Temple's bound for Be₂He₂H₃¹⁴⁺ as a piece of the body-centred cubic lattice

Nuclei 1–7, of charges 2, 1, 4, 1, 4, 1, 2, are fixed at (0,2,3), (1,1,0), (1,1,2), (2,2,1), (3,1,2), (3,3,2) and (4,0,1), in units of 0.8/√3. An electron in ℝ³, at distances r₁, …, r₇ from them, has H = −½Δ − 2/r₁ − 1/r₂ − 4/r₃ − 1/r₄ − 4/r₅ − 1/r₆ − 2/r₇ in atomic units. We enclose its ground energy E from a trial function's mean ⟨H⟩ and variance σ².

Bounds are rounded outwards (lower ones down, upper ones up), and gaps come from the printed numbers. Each basis's ⟨H⟩ and Eckart's numerator are rounded up, and ρ and Eckart's denominator down.

The point group C₂ makes the sites within {1,7}, {2,6} and {3,5} equivalent. The distances, which the sums use unrounded, are
site | to 1 | to 2 | to 3 | to 4 | to 5 | to 6 | to 7 | others' charge/distance, summed | ⟨H⟩ in its 1s orbital
1 | 0 | 1.53 | 0.8 | 1.31 | 1.53 | 1.53 | 2.26 | 10.6 | −12.0
2 | 1.53 | 0 | 0.924 | 0.8 | 1.31 | 1.6 | 1.53 | 11.9 | −9.72
3 | 0.8 | 0.924 | 0 | 0.8 | 0.924 | 1.31 | 1.53 | 11.2 | −19.2
4 | 1.31 | 0.8 | 0.8 | 0 | 0.8 | 0.8 | 1.31 | 15.6 | −11.0

The ground state has no node, so the group leaves it unchanged, and all trial functions below are invariant too. If ρ is at most the next level of that symmetry, then ⟨(H−E)(H−ρ)⟩ ≥ 0, so E ≥ ⟨H⟩ − σ²/(ρ − ⟨H⟩) once ⟨H⟩ < ρ. Birman–Schwinger with N Sturmian shells on each of the 7 sites and a bounded tail certifies these floors under the first three such levels:
N | lowest | second | third | time
2 | −29.6 | −20.3 | −18.2 | 30 ms
4 | −21.7 | −13.6 | −13.0 | 50 ms
6 | −20.7 | −13.0 | −12.0 | 0.2 s
8 | −20.4 | −13.0 | −11.9 | 0.7 s
10 | −20.30 | −12.89 | −11.79 | 3.4 s
So take ρ = −12.9.

As a first trial function u, add up
e^(−12rᵢ²) for i = 1,7;
−e^(−1.5rᵢ²) for i = 2,6;
2e^(−1.5rᵢ²) + 10e^(−12rᵢ²) for i = 3,5;
e^(−1.5r₄²).
With T = −½Δ and V = T − H, normalized u has ⟨T⟩ = 7.00, ⟨V⟩ = 26.19, ‖Tu‖² = 161.8, 2⟨Tu,Vu⟩ = 569.6 and ⟨V²⟩ = 867.2. So ⟨H⟩ is in [−19.20, −19.19] and σ² = ‖Hu‖² − ⟨H⟩² ≈ 161.8 − 569.6 + 867.2 − 368.3, from unrounded integrals, is at most 91.1, which gives E ≥ −19.20 − 91.1/6.29 ≥ −33.7.

Now give each site Gaussians with exponents 0.3×2.5ʲ, j = 0–31 for s, 1–10 for p, 1–6 for d and 2–4 for f, and keep their combinations of that symmetry; the interval integrals take 41 s. Temple uses the Ritz vector, and Lehmann's bound is Temple's maximized over the basis, which grows in j or in angular momentum, whichever gives the smaller σ². The split is the percentage of σ² within 0.03 of a site, from 0.03 to 0.3, and beyond 0.3 (uncertified).
basis | size | ⟨H⟩ | σ² ≤ | split | Temple | Lehmann | its gap/(−E)
s, j≤3 | 16 | −19.19 | 60.2 | 34/54/12 | −28.8 | −24.3 | 25%
s, j≤6 | 28 | −19.99 | 49.5 | 81/15/4 | −27.0 | −23.4 | 17%
s, j≤10 | 44 | −20.02 | 12.2 | 80/6/14 | −21.8 | −21.4 | 6.8%
s, j≤15 | 64 | −20.024 | 3.33 | 31/17/52 | −20.50 | −20.45 | 2.1%
sp, j≤15 | 164 | −20.188 | 1.23 | 80/4/16 | −20.36 | −20.34 | 0.75%
sp, j≤20 | 184 | −20.1881 | 0.358 | 31/15/54 | −20.238 | −20.230 | 0.21%
spd, j≤20 | 292 | −20.1953 | 0.118 | 86/3/11 | −20.212 | −20.211 | 0.078%
spd, j≤25 | 312 | −20.19536 | 0.0269 | 38/12/50 | −20.1991 | −20.1988 | 0.017%
spdf, j≤25 | 384 | −20.19559 | 0.0120 | 85/3/12 | −20.1973 | −20.1972 | 0.0080%
spdf, j≤31 | 408 | −20.195594 | 0.00252 | 29/16/55 | −20.19594 | −20.19590 | 0.0015%
In the last row Temple's bound is 0.00252/7.30 ≈ 0.00035 under ⟨H⟩, and beats the Sturmian floor −20.30.

Raising the top exponent from 2.7×10⁹ to 6.5×10¹¹ divides σ² by 4.8 and lifts Temple's bound by 0.0014, while the unrounded ⟨H⟩ moves by less than 10⁻⁹. A missing cusp costs variance in proportion to (charge × ψ)² at the site. The best ψ has |ψ| = 0.17 at {1,7}, |ψ| = 0.099 at {2,6}, |ψ| = 3.0 at {3,5} and |ψ| = 0.41 at {4}, which, counting every site, predicts shares of <1%, <1%, 100% and <1%; within 0.03 of the sites, the row spd, j≤20 has <1%, <1%, 100% and <1%. In the row s, j≤6, Lehmann's vector cuts Temple's error, measured from −20.195594, 2.1-fold although only 66% of it is the wanted state; 17% is the last row's second Ritz state, at −12.9.

Leaving out some of the 408 functions moves the two unrounded bounds as follows:
left out | ⟨H⟩ rises by | Lehmann falls by
j>10 | 0.00012 | 0.37
exponents up to 0.75 | 6.1×10⁻⁶ | 1.6×10⁻⁵
p | 0.0085 | 0.034
d | 0.0038 | 0.013
f | 0.00023 | 0.0015
those on {1,7} | 0.0020 | 0.0070
those on {2,6} | 0.00020 | 0.0010
those on {3,5} | 1.2 | 1.6
those on {4} | 0.0010 | 0.0031

The second level's floor from N = 2, −20.3, is under E itself and can't serve as ρ. With ρ = −13.6 from N = 4, Temple's last gap would be 0.00038 in place of 0.00035. Ignoring symmetry, ρ couldn't exceed the first excited level, about −18.13 (uncertified), which would widen the gap at least 3.5-fold. Lehmann's method with two levels under ρ = −11.8 gives E ≥ −20.19586. Its floor for the second level of this symmetry, with the second Ritz value, puts that level in [−12.8571, −12.8555], which is [7.3384, 7.3404] above E. By Eckart's inequality, at most (⟨H⟩ − E)/(ρ − E) ≤ 0.00027/7.29 ≤ 3.8×10⁻⁵ of the last Ritz vector's squared norm lies outside the true state. Altogether −20.19586 ≤ E ≤ −20.195594.